The order of the levels of the hyperbolic screened Coulomb potential

In the continuum in three dimensions, H = −½∇² + V(r) in atomic units, with V(r) = −0.02/sinh(0.02r). A level's label starts with its number of radial nodes plus ℓ + 1. In what order do the lowest levels come, and how short a proof does each step have?

Bounds are rounded outwards (lower ones down, upper ones up), and each staircase's heights away from the curve that it bounds, sometimes with an extra margin. Gaps between levels come from the printed numbers.

At a fixed energy ε, w = √r times the radial function obeys w″ = Qw in the variable ln r, with Q = (ℓ + ½)² + 2r²(V − ε). By Sturm's theorem its zeros count the sector's levels below ε, and raising Q can only remove zeros. So a staircase above Q can prove that one level is below ε, and a staircase below Q that the next is above. The table lists consecutive levels from a validated integration, with the running number of states, not counting spin. It then gives the gap to the next level, between the middles of their intervals and relative to the lower one's binding energy, a separating ε, and the fewest steps found for the two staircases, with at most 60 each and round radii.

level | E between | states | gap | ε | steps
1s | −0.5000 and −0.4999 | 1 | 75% | −0.24 | 5 + 2
2p | −0.1246676 and −0.1246675 | 4 | 0.053% | – | none found
2s | −0.1246014 and −0.1246013 | 5 | 56% | −0.065 | 6 + 3
3d | −0.054864 and −0.054863 | 10 | 0.24% | – | none found
3p | −0.0547338 and −0.0547337 | 13 | 0.12% | – | none found
3s | −0.0546690 and −0.0546689 | 14 | 45% | −0.034 | 8 + 4
4f | −0.030085 and −0.030084 | 21 | 0.60% | – | none found
4d | −0.029903 and −0.029902 | 26 | 0.41% | – | none found
4p | −0.029781 and −0.029780 | 29 | – | – | –

On a step of height ±k², let a be k times its length in ln r. Then y = w′/w becomes k(y + k tanh a)/(k + y tanh a) for +k², and k(y − k tan a)/(k + y tan a) for −k². A finite first step starts w at y = k, and the last step adds a zero if it's entered with y < −k. A wall is an infinitely high step, which starts w at zero or ends the count. Each row gives the radius where a step ends, its height (proved in interval arithmetic), a, the new y and the zeros so far. The proof itself uses unrounded a and y.

For 1s < −0.24, Q = 0.01(25 + 48r² − 4r²/sinh(0.02r)), and a staircase above Q must give at least one zero:
r | height | a | y | zeros
0.38 | 0.26 | – | 0.5099 | 0
0.86 | −0.44 | 0.5418 | 0.07567 | 0
3.3 | −1.11 | 1.417 | −4.588 | 0
6.5 | 7.57 | 1.865 | 3.335 | 1
∞ | wall | – | – | 1

For 2p > −0.24, Q = 2.25 + 0.48r² − 0.04r²/sinh(0.02r), and a staircase below Q must give no zeros:
r | height | a | y | zeros
21.5 | 0.167 | – | 0.4087 | 0
∞ | 182.427 | – | k ≈ 13.51 | 0

For 2s < −0.065, Q = 0.01(25 + 13r² − 4r²/sinh(0.02r)), and a staircase above Q must give at least two zeros:
r | height | a | y | zeros
0.47 | 0.26 | – | 0.5099 | 0
1.1 | −0.66 | 0.6908 | −0.1065 | 0
4.7 | −1.79 | 1.943 | 2.758 | 1
10.5 | −6.26 | 2.011 | −6.022 | 1
18 | 7.14 | 1.440 | 3.583 | 2
∞ | wall | – | – | 2

For 3d > −0.065, Q = 6.25 + 0.13r² − 0.04r²/sinh(0.02r), and a staircase below Q must give no zeros:
r | height | a | y | zeros
3.6 | 0.74 | – | 0.8602 | 0
14 | −1.39 | 1.601 | −1.724 | 0
∞ | 4.09 | – | k ≈ 2.022 | 0

For 3s < −0.034, Q = 0.25 + 0.068r² − 0.04r²/sinh(0.02r), and a staircase above Q must give at least three zeros:
r | height | a | y | zeros
0.54 | 0.3 | – | 0.5477 | 0
1.2 | −0.8 | 0.7142 | −0.1487 | 0
4.7 | −2 | 1.931 | 2.821 | 1
7.2 | −7.6 | 1.176 | −1.098 | 1
21 | −10.5 | 3.469 | −2.482 | 2
26.5 | −2.5 | 0.3678 | −7.825 | 2
39 | 33.1 | 2.223 | 6.711 | 3
∞ | wall | – | – | 3

For 4f > −0.034, Q = 12.25 + 0.068r² − 0.04r²/sinh(0.02r), and a staircase below Q must give no zeros:
r | height | a | y | zeros
6.6 | 2.05 | – | 1.432 | 0
9.5 | −0.5 | 0.2575 | 0.8123 | 0
24 | −2.07 | 1.333 | −1.540 | 0
∞ | 5.21 | – | k ≈ 2.283 | 0